Choosing moments to bound the energy of a seven-site cluster with 12 bonds in the extended Hubbard model

The seven sites have one orbital each, and the 12 bonds are 1–2–3–4, 1–4, 1–5, 1–6, 1–7, 2–4, 2–5, 2–6, 2–7 and 3–5. The Hamiltonian is H = −t Σ hᵢⱼ + U Σ nᵢ↑nᵢ↓ + V Σ (nᵢ − 1)(nⱼ − 1), where hᵢⱼ = Σσ (c†ᵢσ cⱼσ + h.c.) hops along a bond. Here t = −1, U = 6 and V = 2 on the bonds, so energies are in units of |t|.

E₀ is the lowest energy of this finite lattice model with five electrons. Which of 10 families of constraints raise a lower bound on it most cheaply?

Bounds are rounded outwards (lower ones down, upper ones up), and in the table of candidates, shares between 1.5% and 2% are rounded down. Unless stated otherwise, gaps and percentages come from the printed numbers.

The one-electron levels are −2.440, −1.605, −0.616, 0 (twice), 0.876 and 3.785, so five free electrons leave an open shell, with one in the orbital at −0.616, at a total of −8.71. With the interaction, the best determinant found gives E₀ ≤ −7.1630, and a Lanczos vector of spin 1/2 over 735 determinants gives E₀ ≤ −7.4117. Their difference, 0.2487, serves as the correlation energy.

A ground state chosen with total Sᶻ = ½ makes the matrix ⟨A†B⟩ positive semidefinite for A, B in any list of operators, and has ⟨A†(Σnᵢ − 5)⟩ = ⟨A†(Sᶻ − ½)⟩ = 0, so the least ⟨H⟩ under these conditions is a lower bound. The first list has 1, cᵢσ, nᵢ, nᵢ↑nᵢ↓, cᵢ↑cᵢ↓, the spins Sᵢ and their adjoints. Operators that lead to an impossible sector are set to annihilate the state. Averaging over the four permutations of the sites that preserve H leaves 165 unknown moments, and the bound is −10.1670.

At site 3 the equations of motion are
  [c₃↑, H] = c₂↑ + c₄↑ + c₅↑ + 6n₃↓c₃↑ + φc₃↑,
  [n₃↓c₃↑, H] = 6n₃↓c₃↑ + φn₃↓c₃↑ + (n₃↓c₂↑ − S⁻₃c₂↓ + c†₂↓c₃↑c₃↓) + (n₃↓c₄↑ − S⁻₃c₄↓ + c†₄↓c₃↑c₃↓) + (n₃↓c₅↑ − S⁻₃c₅↓ + c†₅↓c₃↑c₃↓),
where φ = 2(n₂ − 1) + 2(n₄ − 1) + 2(n₅ − 1) is the potential of the other sites.
They suggest some of these 10 candidates, each taken together with adjoints, spin-rotated images and i ↔ j:
- Hubbard operators: nᵢ↓cᵢ↑ on the 7 sites
- spin-flip hops: c†ᵢ↑cⱼ↓ on the 12 bonds
- singlet pairs: cᵢ↑cⱼ↓ − cᵢ↓cⱼ↑ on the 12 bonds
- spin-dressed electrons: Sᶻᵢcⱼ↑ + S⁻ᵢcⱼ↓ on the 12 bonds
- charge-dressed electrons: nᵢcⱼ↑ on the 12 bonds
- spin twists: Sᵢ×Sⱼ on the 12 bonds
- assisted hops: Σσ (nᵢ,−σ − ½)c†ᵢσ cⱼσ on the 12 bonds
- distant spin dressings: Sᶻᵢcₖ↑ + S⁻ᵢcₖ↓ on the 9 pairs i, k two bonds apart
- two-site density matrices: ρ ⪰ 0 on the 12 bonds
- three-site density matrices: ρ ⪰ 0 on the 24 connected triples

Each round tries every candidate left. The table gives the share of the remaining gap that it closes, and in brackets the moments that it adds. Of those that close at least 2% and a third of the round's largest share, the best per added moment is kept. A row ends when its family is kept. We stop after six rounds. Figures for sets whose bounds aren't printed use unrounded values.

candidate | round 1 | round 2 | round 3 | round 4 | round 5 | round 6
Hubbard operators | 13% (68) | 24% (26)
spin-flip hops | 18% (299) | 19% (271) | 11% (271) | 3% (229) | 6% (152) | 2% (131)
singlet pairs | 0.3% (70) | 1.7% (56) | 1% (56) | 0.2% (56) | 0% (37) | 0% (37)
spin-dressed electrons | 1% (377) | 15% (335) | 9% (421) | 52% (592)
charge-dressed electrons | 58% (334) | 48% (292) | 80% (360)
spin twists | 0.1% (96) | 1% (96) | 1% (96) | 0.2% (96) | 0% (77) | 0% (60)
assisted hops | 23% (448) | 21% (406) | 15% (401) | 3% (353) | 4% (268) | 4% (249)
distant spin dressings | 1% (183) | 2% (183) | 4% (212) | 22% (426) | 33% (514)
two-site density matrices | 34% (42)
three-site density matrices | 81% (1868) | 71% (1826) | 73% (1800) | 72% (1536) | 68% (1212) | 68% (1137)

round | added | moments | largest block | seconds for the kept set | E₀ ≥ | gap/correlation energy
1 | two-site density matrices | 207 | 14 | 0.1 | −9.2405 | 735%
2 | Hubbard operators | 233 | 14 | 0.1 | −8.7944 | 556%
3 | charge-dressed electrons | 593 | 23 | 0.3 | −7.6884 | 111%
4 | spin-dressed electrons | 1185 | 37 | 1.4 | −7.5450 | 54%
5 | distant spin dressings | 1699 | 45 | 5.1 | −7.5008 | 36%
6 | three-site density matrices | 2836 | 45 | 13 | −7.4406 | 12%

The spin-dressed electrons work together with the two-site density matrices: they raise the bound by 0.029 in round 1, but by 0.272 in round 2. Once the charge-dressed electrons are in, the gain from three-site density matrices falls from 1.013 to 0.200. Leaving one family out of the final set multiplies its gap by 1.00 (two-site density matrices), 4.6 (Hubbard operators), 7.0 (charge-dressed electrons), 2.2 (spin-dressed electrons), 1.47 (distant spin dressings) and 3.1 (three-site density matrices).

Here are some uncertified moments of the optima found, beside the symmetry-averaged trial state's. Spin correlations are left out where the energy needn't fix them yet.

moment | round 1 | round 2 | round 6 | trial state
⟨n₁⟩ | 1.268 | 1.339 | 1.472 | 1.491
⟨n₂⟩ | 1.444 | 1.466 | 1.558 | 1.571
⟨n₃⟩ | 0.711 | 0.757 | 0.896 | 0.906
⟨n₄⟩ | 0.434 | 0.407 | 0.305 | 0.291
⟨n₆⟩ | 0.355 | 0.313 | 0.232 | 0.225
⟨n₁↑n₁↓⟩ | 0.467 | 0.448 | 0.517 | 0.532
⟨n₂↑n₂↓⟩ | 0.489 | 0.515 | 0.591 | 0.603
⟨n₃↑n₃↓⟩ | 0.050 | 0.064 | 0.044 | 0.042
⟨n₄↑n₄↓⟩ | 0.000 | 0.013 | 0.007 | 0.006
⟨n₆↑n₆↓⟩ | 0.000 | 0.005 | 0.004 | 0.004
⟨h₁₂⟩ | −0.710 | −0.694 | −0.673 | −0.683
⟨h₁₄⟩ | −0.652 | −0.611 | −0.661 | −0.661
⟨h₁₆⟩ | −0.753 | −0.774 | −0.692 | −0.695
⟨h₂₃⟩ | −0.778 | −0.775 | −0.584 | −0.572
⟨h₂₄⟩ | −0.549 | −0.588 | −0.558 | −0.565
⟨h₂₆⟩ | −0.800 | −0.719 | −0.722 | −0.720
⟨h₃₄⟩ | −0.750 | −0.683 | −0.518 | −0.501
⟨S₁·S₂⟩ | – | – | −0.065 | −0.064
⟨S₁·S₄⟩ | – | – | −0.040 | −0.039
⟨S₁·S₆⟩ | – | – | −0.047 | −0.048
⟨S₂·S₃⟩ | – | – | −0.051 | −0.049
⟨S₂·S₄⟩ | – | – | −0.029 | −0.030
⟨S₂·S₆⟩ | – | – | −0.054 | −0.053

With the multipliers checked in interval arithmetic, the families kept give −7.4406 ≤ E₀ ≤ −7.4117. For other values of V, here is the bracket with the first list and Hubbard operators, and the share of it that one more family closes. Families that would need 1800 moments or more in the original model are left out.

V | 0 | 0.75 | 1.5 | 3 | 6
E₀ ≤ | −5.809 | −5.735 | −6.126 | −12.087 | −31.225
E₀ ≥ | −6.674 | −7.068 | −8.104 | −14.400 | −32.410
spin-flip hops | 0% | 1% | 6% | 36% | 64%
singlet pairs | 0.1% | 0% | 0% | 0.3% | 6%
spin-dressed electrons | 73% | 32% | 5% | 3% | 14%
charge-dressed electrons | 30% | 61% | 76% | 97% | 99%
spin twists | 0% | 0% | 0% | <0.1% | 0.1%
assisted hops | 15% | 34% | 17% | 36% | 75%
distant spin dressings | 26% | 13% | 4% | 2% | 7%
two-site density matrices | 13% | 36% | 37% | 51% | 60%